Cutting a 16-site piece of the square lattice into fragments: lower bounds in the Hubbard model

The sites, with one orbital each, lie on a square grid:

 1   2   3   4   5       6   7
     8   9  10  11  12  13  14
        15  16

The 20 nearest-neighbour bonds are 1–2–3–4–5, 6–7, 8–9–…–14, 15–16, 2–8, 3–9, 4–10, 5–11, 6–13, 7–14, 9–15 and 10–16. The Hamiltonian is H = −t Σ hᵢⱼ + U Σ nᵢ↑nᵢ↓, where hᵢⱼ = Σσ (c†ᵢσ cⱼσ + h.c.) hops along a bond. Here t = 1 and U = 4, so energies are in units of t.

We bound E₀, the lowest energy of this finite lattice model with 10 electrons, using interacting pieces of at most six sites.

Bounds are rounded outwards (lower ones down, upper ones up, after a tiny safety margin that can shift even round values), unless marked “about”. Gaps and percentages come from the printed numbers.

From above, the best determinant found, which breaks spin symmetry with |n↑ − n↓| up to 0.74, gives −12.767 and a matrix-product state of bond dimension 200 gives E₀ ≤ −14.549, with a hopping energy of −16.9. For a lower bound, put xᵢ = nᵢ − 1 and qᵢ = xᵢ²/2. Since Σxᵢ = −6, the on-site terms equal 4Σqᵢ − 12, and any multiple μ(Σxᵢ + 6) can be subtracted. If H is cut into pieces, E₀ is at least the sum of their lowest eigenvalues, each taken over all electron numbers N and spins S (Anderson's bound).

Start with the bonds. Each term is shared equally among those of the 20 pieces that contain it. Here μ = −3, which leaves a constant of 6. Like pieces share a row.

piece | how many | N, S | energy ≥
−h₁₂ + 4q₁ + (4/3)q₂ + 3x₁ + x₂ | 1 | 1, 1/2 | −1.721
−h₂₃ + (4/3)(q₂ + q₃) + x₂ + x₃ | 2 | 2, 0 | −1.442
−h₂₈ + (4/3)q₂ + 2q₈ + x₂ + (3/2)x₈ | 7 | 1, 1/2 | −1.421
−h₃₉ + (4/3)q₃ + q₉ + x₃ + (3/4)x₉ | 3 | 2, 0 | −1.509
−h₆₇ + 2(q₆ + q₇) + (3/2)(x₆ + x₇) | 3 | 1, 1/2 | −1.501
−h₈₉ + 2q₈ + q₉ + (3/2)x₈ + (3/4)x₉ | 3 | 2, 0 | −1.450
−h₉,₁₀ + q₉ + q₁₀ + (3/4)(x₉ + x₁₀) | 1 | 2, 0 | −1.562

So E₀ ≥ 6 − 1.721 − 2×1.442 − 7×1.421 − 3×1.509 − 3×1.501 − 3×1.450 − 1.562 = −23.494. The pieces' ground states disagree: ⟨q₈⟩ is 0.179 in {8, 9} but 0.271 in {2, 8} (the symmetry-averaged trial state has 0.243). Moving a little of a term to the piece where it contributes the higher energy raises the sum.

The next table tunes the shares, then adds a free-electron piece that spans the whole graph (its minimum is −Σ|one-electron levels|), and then lets overlapping pieces trade terms Sᵢ·Sⱼ, xᵢxⱼ and longer hops that cancel in the sum. Each entry has its own tuned μ. A piece that lies inside a larger one is dropped. A linking piece is a bond that those rings miss, with its neighbours if that makes at most six.

pieces | how many | sites in each | equal | tuned | free piece | trades | gap/hopping energy | seconds
bonds | 20 | 2 | −23.37 | −22.80 | −18.06 | −18.06 | 21% | 2.2
stars (a site and its neighbours) | 15 | 3–5 | −19.93 | −17.91 | −17.05 | −16.26 | 10% | 5.7
connected triples | 35 | 3 | −22.62 | −21.18 | −17.69 | −17.03 | 15% | 10
squares with linking pieces | 8 | 4–5 | −17.80 | −16.95 | −16.46 | −16.09 | 9.1% | 3.7
connected sets of four | 59 | 4 | −20.01 | −17.06 | −16.56 | −16.01 | 8.6% | 120
fused squares (joined in pairs where they share a bond) with linking pieces | 7 | 4–6 | −17.06 | −16.07 | −16.03 | −15.76 | 7.2% | 12

For the fused squares with linking pieces, the three steps remove 39%, 2% and 11% of the equal shares' gap. The connected sets of four end above the squares with linking pieces, although the latter have up to five sites. Without the free piece, the tuned bonds and connected triples do worse than simply dropping U, which gives about −18.73.

Here is a whole certificate on the fused squares with linking pieces, with the shares from the column “tuned” rounded. Here μ = −1.85, which leaves a constant of −0.9. A piece's slack is its mean in the trial state less its bound.

piece | copies | N, S | energy ≥ | slack
−h₁₂ − 0.4h₂₃ − 0.35h₂₈ + 4q₁ + 2.85q₂ + 0.45q₃ + 0.3q₈ + 1.85x₁ + 1.45x₂ + 0.15x₃ + 0.1x₈ | 1 | 3, 1/2 | −1.485 | 0.205
−0.6h₂₃ − 0.65h₂₈ − 0.35h₃₄ − 0.55h₃₉ − 0.1h₄,₁₀ − h₈₉ − 0.2h₉,₁₀ + 1.15q₂ + 2.95q₃ + 0.2q₄ + 3.7q₈ + 2.05q₉ − 0.1q₁₀ + 0.4x₂ + 1.2x₃ + 0.2x₄ + 1.75x₈ + 0.95x₉ + 0.1x₁₀ | 1 | 3, 1/2 | −2.551 | 0.428
−0.5h₃₄ − 0.15h₃₉ − h₄₅ − 0.6(h₄,₁₀ + h₁₀,₁₁) − 0.65h₅,₁₁ − 0.2h₉,₁₀ + 0.55q₃ + 3.75q₄ + 3.55q₅ − 0.05q₉ + 1.5q₁₀ + 1.7q₁₁ + 0.3x₃ + 1.45x₄ + 1.7x₅ + 0.1x₉ + 0.6x₁₀ + 0.65x₁₁ | 1 | 4, 0 | −2.556 | 0.249
−0.15h₃₄ − 0.3(h₃₉ + h₄,₁₀) − 0.6h₉,₁₀ − (h₉,₁₅ + h₁₀,₁₆ + h₁₅,₁₆) + 0.05(q₃ + q₄) + 2q₉ + 2.2q₁₀ + 4(q₁₅ + q₁₆) + 0.2(x₃ + x₄) + 0.8x₉ + x₁₀ + 1.85(x₁₅ + x₁₆) | 1 | 4, 1 | −3.268 | 0.218
−0.35h₅,₁₁ − 0.4h₁₀,₁₁ − 0.7h₁₁,₁₂ − 0.3h₁₂,₁₃ + 0.45q₅ + 0.4q₁₀ + 2.35q₁₁ + 2q₁₂ + 0.2q₁₃ + 0.15(x₅ + x₁₀) + 1.1x₁₁ + 0.9x₁₂ + 0.2x₁₃ | 1 | 3, 1/2 | −1.426 | 0.208
−(h₆₇ + h₇,₁₄) − 0.6(h₆,₁₃ + h₁₃,₁₄) + 3.25(q₆ + q₁₄) + 4q₇ + 1.35q₁₃ + 1.45(x₆ + x₁₄) + 1.85x₇ + 0.15x₁₃ | 1 | 2, 0 | −2.251 | 0.067
−0.4(h₆,₁₃ + h₁₃,₁₄) − 0.3h₁₁,₁₂ − 0.7h₁₂,₁₃ + 0.75(q₆ + q₁₄) − 0.05q₁₁ + 2q₁₂ + 2.45q₁₃ + 0.4(x₆ + x₁₄) + 0.1x₁₁ + 0.95x₁₂ + 1.5x₁₃ | 1 | 4, 0 | −1.690 | 0.202

So E₀ ≥ −0.9 − 1.485 − 2.551 − 2.556 − 3.268 − 1.426 − 2.251 − 1.690 = −16.127. The slacks add up to 1.577, which is this certificate's gap up to rounding, and 27% of that lies in the piece on {2, 3, 4, 8, 9, 10}. The best entry in the table of all the cuts gives −15.76 ≤ E₀ ≤ −14.549.